Two-electron density-matrix bounds for trioxidane (HOOOH), (14e, 11o)

The model geometry is C2, with these bond lengths in Å: O1–O2, O2–O3 1.40; O1–H1, O3–H2 0.97. Angles: O3–O2–O1 108°, H1–O1–O2 103°. Dihedral: O3–O2–O1–H1 82°. H is the Coulomb Hamiltonian of 14 electrons in the 11 natural orbitals of a ¹A CASSCF/cc-pVDZ solution, with 6 inner orbitals (4 a, 2 b) kept full. This finite model is defined by its integrals in double precision, and its lower bounds say nothing about the continuum.

Orbitals (C2 labels; main atomic weights):
1 (b): mainly s; O1/O3 2s 80%, O 2p 18%
2 (b): nonbonding; O1/O3 2p 97%
3 (a): mixed; O1/O3 2p 65%, O2 2s 21%
4 (b): σ(O–H); O1/O3 2p 65%, H 1s 29%
5 (a): σ(O–H); O1/O3 2p 67%, H 1s 27%
6 (a): σ(O–O); O2 2p 55%, O1/O3 2p 43%
7 (b): σ(O–O); O1/O3 2p 56%, O2 2p 42%
8 (a): σ*(O–O); O1/O3 2p 48%, O2 2p 34%
9 (b): σ*(O–O); O2 2p 51%, O1/O3 2p 40%
10 (b): σ*(O–H); H 1s 61%, O1/O3 2p 22%
11 (a): σ*(O–H); H 1s 59%, O1/O3 2p 22%, non-valence 11%

The determinant Φ with occupations |22222220000⟩ lies at −225.5554 hartree. E is H's lowest singlet eigenvalue, in millihartree (mEh) from there, and −E will be called the correlation energy. How closely does each positivity condition bound E, and what does it forbid?

Energy bounds are rounded outwards (lower ones down, upper ones up). The gaps and percentages that follow come from the printed numbers, and are rounded down where marked ≥.

⟨H⟩ is linear in the one- and two-electron density matrices (the moments), so its minimum under conditions that every state obeys is a lower bound, here certified in interval arithmetic. The minimizing moments are called the optimum. With annihilators a, occupations n = a†a and their total N, ⟨B†B⟩ ≥ 0 for any linear combination B of monomials aa (D), a†a† (Q) or a†a (G). For aaa (T1) or a†aa (T2), the three-electron terms cancel in ⟨B†B + BB†⟩ ≥ 0. The moments are spin-invariant, and obey the sum rules ⟨X(N − 14)⟩ = ⟨XS_z⟩ = 0 for X = 1 or a†a. So the 14 electrons form 28 singlet and 63 triplet pairs, and the 8 holes 10 and 18. The 1,957 distinct moments fill blocks of these sizes.
operators | A | B
D, Q, spin 0 | 36 | 30
D, Q, spin 1 | 25 | 30
G, spin 0 | 61 | 60
G, spin 1 | 61 | 60
T1, spin 1/2 | 220 | 220
T1, spin 3/2 | 85 | 80
T2, spin 1/2 | 665 | 666
T2, spin 3/2 | 305 | 300

H couples Φ by V = 238 mEh to a function with occupations |22222111100⟩ that lies Δ = 1614 above it, so those two alone reach about Δ/2 − √(V² + Δ²/4) = −34. Full CI (16,410 ¹A functions) gives a state Ψ with the leading weights |22222220000⟩ 0.916, |22222111100⟩ 0.021, |22222022000⟩ 0.011, |22211220011⟩ 0.0087, |22222200200⟩ 0.0087, |22222202000⟩ 0.0047 and occupations 1.999, 1.996, 1.994, 1.976, 1.976, 1.944, 1.941, 0.068, 0.058, 0.025, 0.024. Ψ proves E ≤ −160.458 and is numerically exact, so a lower bound's gap to that is its own slack. Among cheaper upper bounds, CISD (225 functions) gives −150.7, CISDT (1,415 functions) gives −152.0 and CISDTQ (4,996 functions) gives −160.21.

In the ladder, Pauli caps each spin orbital at one electron. An eigenvalue is the least value of a condition's mean square over B with coefficients of norm 1, and the last column has those below −10⁻⁵ of the next two conditions, at each optimum.
conditions | E ≥ | gap | gap over −E | seconds | eigenvalues
D | −23237 | 23076.542 | 14382% | 2.2 | Q −6.0, G −42
D+Pauli | −17197 | 17036.542 | 10617% | 2.1 | Q −1.0, G −12
DQ | −1943 | 1782.542 | 1111% | 2.2 | G −2.6, T1 −0.48
DG | −198.8 | 38.342 | 24% | 3.0 | Q −0.077, T1 −0.068
DQG | −173.24 | 12.782 | 8.0% | 3.5 | T1 −0.0049, T2 −0.0097
DQG+T1 | −168.28 | 7.822 | 4.9% | 9.4 | T2 −0.0049
DQG+T2 | −161.231 | 0.773 | 0.48% | 97 | T1 −0.00006
DQG+T1+T2 | −161.220 | 0.762 | 0.47% | 105 | –

D alone lets orbital 5 [σ(O–H)] hold 4.93 electrons, and Pauli closes 26% of the D gap.

The D+Pauli optimum violates Q, for example on orbitals 3 [mixed] and 5 [σ(O–H)]. For B = a†₃↑a†₅↑, B†B = (1−n₃↑)(1−n₅↑) = 1 − n₃↑ − n₅↑ + n₃↑n₅↑ has the rounded mean 0.000 in Ψ, but −0.728 in that optimum. In all, Q closes 90% of the D+Pauli gap. Imposing this inequality alone gains next to nothing. All of Q on these 2 orbitals gives E ≥ −17176, or 0.1% of the gain from Q.

The DQ optimum violates G, for example on orbitals 8, 9 [σ*(O–O)] and 10, 11 [σ*(O–H)]. Take B₁ = a†₈↑a₁₀↓ and B₂ = a†₉↑a₁₁↓.
rounded mean of | Ψ | DQ
B₁†B₁ = (1−n₈↑)n₁₀↓ = n₁₀↓ − n₈↑n₁₀↓ | 0.011 | 0.056
B₂†B₂ = (1−n₉↑)n₁₁↓ = n₁₁↓ − n₉↑n₁₁↓ | 0.011 | −0.037
B₁†B₂ = a†₁₀↓a₈↑a†₉↑a₁₁↓ = −a†₉↑a†₁₀↓a₁₁↓a₈↑ | 0.001 | −0.448
The last column's −0.037 for B₂ is already impossible, and the cross term makes it worse. For B = B₁ + B₂, ⟨B†B⟩ = 0.056 − 0.037 − 2×0.448 = −0.877, against 0.024 in Ψ. In all, G closes 99.3% of the DQ gap. Imposing this 2×2 block alone gives E ≥ −1941, or 0.1% of the gain from G. All of G on these 4 orbitals gives E ≥ −1923, or 1.1% of that gain.

The DG optimum violates Q, for example on orbitals 6 [σ(O–O)] and 8 [σ*(O–O)]. Take B₁ = a†₈↑a†₈↓ and B₂ = a†₆↑a†₆↓.
rounded mean of | Ψ | DG
B₁†B₁ = (1−n₈↑)(1−n₈↓) = 1 − n₈↑ − n₈↓ + n₈↑n₈↓ | 0.951 | 0.941
B₂†B₂ = (1−n₆↑)(1−n₆↓) = 1 − n₆↑ − n₆↓ + n₆↑n₆↓ | 0.014 | 0.007
B₁†B₂ = a₈↓a₈↑a†₆↑a†₆↓ = a†₆↑a†₆↓a₈↓a₈↑ | −0.103 | −0.138
In the last column the cross term's size exceeds the Cauchy–Schwarz limit √(0.941×0.007) = 0.081. For B = B₁ + 5B₂, ⟨B†B⟩ = 0.941 + 25×0.007 − 10×0.138 = −0.264, against 0.271 in Ψ. In all, Q closes 67% of the DG gap. Imposing this 2×2 block alone gives E ≥ −198.5, or 1.2% of the gain from Q. All of Q on these 2 orbitals gives E ≥ −198.4, or 1.6% of that gain.

The DQG optimum violates T1, for example on orbitals 6, 7 [σ(O–O)] and 8, 9 [σ*(O–O)]. Take B₁ = a₉↓a₉↑a₆↑ and B₂ = a₉↓a₈↑a₇↑ (braces are anticommutators).
rounded mean of | Ψ | DQG
{B₁†, B₁} = n₆↑n₉↑n₉↓ + (1−n₆↑)(1−n₉↑)(1−n₉↓) = 1 − n₆↑ − n₉↑ − n₉↓ + n₆↑n₉↑ + n₆↑n₉↓ + n₉↑n₉↓ | 0.0223 | 0.0311
{B₂†, B₂} = n₇↑n₈↑n₉↓ + (1−n₇↑)(1−n₈↑)(1−n₉↓) | 0.0142 | 0.0094
{B₁†, B₂} = [n₉↓ + (1−n₉↓)]a†₆↑a†₉↑a₈↑a₇↑ = a†₆↑a†₉↑a₈↑a₇↑ | 0.0166 | 0.0189
In the last column the cross term's size exceeds the Cauchy–Schwarz limit √(0.0311×0.0094) = 0.0171. For B = B₁ − 2B₂, ⟨B†B + BB†⟩ = 0.0311 + 4×0.0094 − 4×0.0189 = −0.0069, against 0.0127 in Ψ. In all, T1 closes 39% of the DQG gap. Imposing this 2×2 block alone gives E ≥ −173.10, or 2.8% of the gain from T1. All of T1 on these 4 orbitals gives E ≥ −172.94, or 6.0% of that gain.

The DQG optimum violates T2, for example on orbitals 6, 7 [σ(O–O)] and 8, 9 [σ*(O–O)]. Take B₁ = a†₇↓a₉↑a₆↑ and B₂ = a†₇↓a₈↑a₇↑.
rounded mean of | Ψ | DQG
{B₁†, B₁} = n₆↑(1−n₇↓)n₉↑ + (1−n₆↑)n₇↓(1−n₉↑) = n₇↓ − n₆↑n₇↓ + n₆↑n₉↑ − n₇↓n₉↑ | 0.0213 | 0.0297
{B₂†, B₂} = n₇↑(1−n₇↓)n₈↑ + (1−n₇↑)n₇↓(1−n₈↑) | 0.0145 | 0.0093
{B₁†, B₂} = [(1−n₇↓) + n₇↓]a†₆↑a†₉↑a₈↑a₇↑ = a†₆↑a†₉↑a₈↑a₇↑ | 0.0166 | 0.0189
In the last column the cross term's size exceeds the Cauchy–Schwarz limit √(0.0297×0.0093) = 0.0166. For B = B₁ − 2B₂, ⟨B†B + BB†⟩ = 0.0297 + 4×0.0093 − 4×0.0189 = −0.0087, against 0.0129 in Ψ. In all, T2 closes 94% of the DQG gap. Imposing this 2×2 block alone gives E ≥ −173.07, or 1.4% of the gain from T2. All of T2 on these 4 orbitals gives E ≥ −172.76, or 4.0% of that gain.

The DQG+T1 optimum violates T2, for example on orbitals 3 [mixed], 7 [σ(O–O)] and 8, 9 [σ*(O–O)]. Take B₁ = a†₃↓a₉↑a₇↑ and B₂ = a†₃↓a₈↑a₃↑.
rounded mean of | Ψ | DQG+T1
{B₁†, B₁} = (1−n₃↓)n₇↑n₉↑ + n₃↓(1−n₇↑)(1−n₉↑) = n₃↓ − n₃↓n₇↑ − n₃↓n₉↑ + n₇↑n₉↑ | 0.01260 | 0.01251
{B₂†, B₂} = n₃↑(1−n₃↓)n₈↑ + (1−n₃↑)n₃↓(1−n₈↑) | 0.00143 | 0.00069
{B₁†, B₂} = [(1−n₃↓) + n₃↓]a†₇↑a†₉↑a₈↑a₃↑ = a†₇↑a†₉↑a₈↑a₃↑ | 0.00294 | 0.00346
In the last column the cross term's size exceeds the Cauchy–Schwarz limit √(0.01251×0.00069) = 0.00294. For B = B₁ − 3B₂, ⟨B†B + BB†⟩ = 0.01251 + 9×0.00069 − 6×0.00346 = −0.00204, against 0.00783 in Ψ. In all, T2 closes 90% of the DQG+T1 gap. Imposing this 2×2 block alone gains next to nothing. All of T2 on these 4 orbitals gives E ≥ −168.25, or 0.4% of the gain from T2.

The optima's moments, here and above, are uncertified. In this selection, n with no arrow counts both spins, and S is an orbital's spin.
rounded mean of | Ψ | DQG+T1+T2 | DQG+T1 | DQG | DQ
n₁ | 1.999 | 1.999 | 1.997 | 1.998 | 1.931
n₂ | 1.996 | 1.995 | 1.993 | 1.993 | 1.285
n₃ | 1.994 | 1.994 | 1.992 | 1.991 | 1.182
n₄ | 1.976 | 1.976 | 1.974 | 1.973 | 1.223
n₅ | 1.976 | 1.976 | 1.975 | 1.974 | 1.172
n₆ | 1.944 | 1.943 | 1.939 | 1.937 | 1.701
n₇ | 1.941 | 1.941 | 1.939 | 1.938 | 1.636
n₈ | 0.068 | 0.068 | 0.073 | 0.077 | 0.983
n₉ | 0.058 | 0.059 | 0.062 | 0.065 | 0.962
n₁₀ | 0.025 | 0.025 | 0.028 | 0.028 | 0.970
n₁₁ | 0.024 | 0.024 | 0.027 | 0.027 | 0.954
a†₈↑a†₈↓a₆↓a₆↑ | −0.103 | −0.104 | −0.111 | −0.125 | 0.004
a†₉↑a†₉↓a₇↓a₇↑ | −0.094 | −0.095 | −0.102 | −0.121 | 0.008
a†₈↑a†₈↓a₇↓a₇↑ | −0.069 | −0.068 | −0.065 | −0.063 | −0.099
S₆·S₇ | −0.016 | −0.016 | −0.016 | −0.013 | −0.005
S₈·S₉ | −0.015 | −0.016 | −0.016 | −0.014 | 0.070

So −161.220 ≤ E ≤ −160.458. CISD provably holds at least 150.7/173.24 ≥ 86.9% of the correlation energy by DQG, and 150.7/161.220 ≥ 93.4% by DQG+T1+T2.